The ground-state spin of Ni₄Cr₄ as an 8-site fragment of the face-centred cubic lattice

Sites 1, 4, 6, 7 are Ni²⁺ (s = 1); sites 2, 3, 5, 8 are Cr³⁺ (s = 3/2). H = Σ J Sᵢ·Sⱼ over 14 bonds (model values, cm⁻¹):
J = 12 on 1–3, 1–4, 1–5, 2–4, 2–6, 3–7, 4–8, 5–6, 6–7, 7–8
J = −8 on 1–6, 1–7, 4–6, 4–7
Without diagonalizing, which total spin from 0 to 10 has the least energy E(S)? M is the total Sᶻ.

Bounds are rounded outwards (lower ones down, upper ones up). Differences and the percentage come from the printed bounds.

Lieb–Mattis fails on the loop 1–4–6–1, with its 1 antiferromagnetic bond. A best collinear state turns 2, 3, 5, 8 down and frustrates 1–4, 6–7, for an energy −200 + 2×24 = −152 and |M| = 2.

S(A) sums the spins on the sites A, and a ⊗ b → c gives the sizes of two spins and of their sum. In a coupled state Sᵢ acts as gᵢS(A) (projection theorem), with g = 1 at first. Joining A to B adds the energy K times the product S(A)·S(B), where K = Σ J gᵢgⱼ over the bonds between them:
  Align S(1,4) to 2: g = 1/2, inner bonds 12×1 = 12.
  Align S(2,5) to 3: g = 1/2.
  Align S(3,8) to 3: g = 1/2.
  S(3,8) with S₇, 3 ⊗ 1 → 2: product (6 − 12 − 2)/2 = −4, K = 2×12×(1/2) = 12, energy −48; g scales by (12 − 4)/6 = 4/3 and −1/3.
  S(2,5) with S₆, 3 ⊗ 1 → 2: product (6 − 12 − 2)/2 = −4, K = 2×12×(1/2) = 12, energy −48; g scales by (12 − 4)/6 = 4/3 and −1/3.
  S(2,5,6) with S(3,7,8), 2 ⊗ 2 → 4: product (20 − 6 − 6)/2 = 4, K = 12×(−1/3)×(−1/3) = 4/3, energy 16/3; g scales by 1/2 and 1/2.
  S(1,4) with S(2,3,5,6,7,8), 2 ⊗ 4 → 2: product (6 − 6 − 20)/2 = −10, K = 4×12×(1/3)×(1/2) − 4×8×(−1/6)×(1/2) = 32/3, energy −320/3.
So min E ≤ 12 − 2×48 + 16/3 − 320/3 = −556/3, with S = 2. A matrix-product state certifies E(2) ≤ −196.85. Any sector with a lower bound above that is out.

Split H − 48M into solvable pieces, whose minima add up to a lower bound. M′ is a piece's own M:
  8 S₁·S₃ − 12M′ is least at 1 ⊗ 3/2 → 1/2: 8×(−2.5) − 12×(1/2) = −26; likewise S₁·S₅, S₂·S₄, S₂·S₆, S₃·S₇, S₄·S₈, S₅·S₆ and S₇·S₈
  12 S₁·S₄ − 12M′ is least at 1 ⊗ 1 → 0: 12×(−2) − 12×0 = −24; likewise S₆·S₇
  −8 S₁·S₆ is least at 1 ⊗ 1 → 2: 8×(−1) = −8; likewise S₁·S₇, S₄·S₆ and S₄·S₇
  4 S₁·S(3,5) − 12M′ is least at 1 ⊗ 3 → 2: 4×(−4) − 12×2 = −40; likewise S₄·S(2,8), S₆·S(2,5) and S₇·S(3,8)
Bonds in several pieces get their full J: 8 + 4 = 12 on 1–3 (and bonds equivalent by symmetry). The pieces' fields total 4×12 = 48 on every site. The sum is −8×26 − 2×24 − 4×8 − 4×40 = −448, so at M = S, E(S) ≥ −448 + 48S. That reaches −196.85 at S ≈ 5.23, and excludes S ≥ 6.

A moment bound minimizes ⟨H⟩ requiring only ⟨O†O⟩ ≥ 0 for spin polynomials O of a given degree (at degree 3, scalars and vectors on connected sites), and that S² acts as S(S+1) in the moments used. Optimality adds two facts about a sector's lowest state: ⟨[H, Sᵢ·Sⱼ×Sₖ]⟩ = 0, and ⟨[O, [H, O]]⟩ ≥ 0 for O = Σ c Sᵢ·Sⱼ. Certified bounds on E(S) (costs are for S = 2), with a dash where one wasn't run:
S | multiplets | degree 1 (6 moments, <0.1 s) ≥ | degree 2 (71, <0.1 s) ≥ | + optimality (71, 0.1 s) ≥ | + degree 3 (340, 0.5 s) ≥ | trial ≤
0 | 168 | −240.96 | −181.38 | – | – | –
1 | 451 | −265.97 | −189.84 | −189.15 | −185.56 | −182.78
2 | 601 | −274.01 | −198.87 | −198.69 | −197.00 | −196.85
3 | 598 | −256.01 | −182.11 | −181.06 | −176.95 | −176.11
4 | 482 | −232.01 | −157.89 | – | – | –
5 | 322 | −202.01 | −126.76 | – | – | –
The spins not listed are already excluded.

Degree 1 removes none; degree 2 removes S = 0, 1, 3, 4 and 5. E(2) is enclosed to 0.15 cm⁻¹ (0.076% of 196.85). So the ground state has S = 2, as the collinear state suggests. The lowest level of another spin lies between −185.56 + 196.85 = 11.29 and −182.78 + 197 = 14.22 cm⁻¹ higher.

Uncertified mean ⟨Sᶻᵢ⟩ at M = S = 2 in the last relaxation (trial state in brackets): −0.58 (−0.59) on {1,4,6,7}, 1.08 (1.09) on {2,3,5,8}.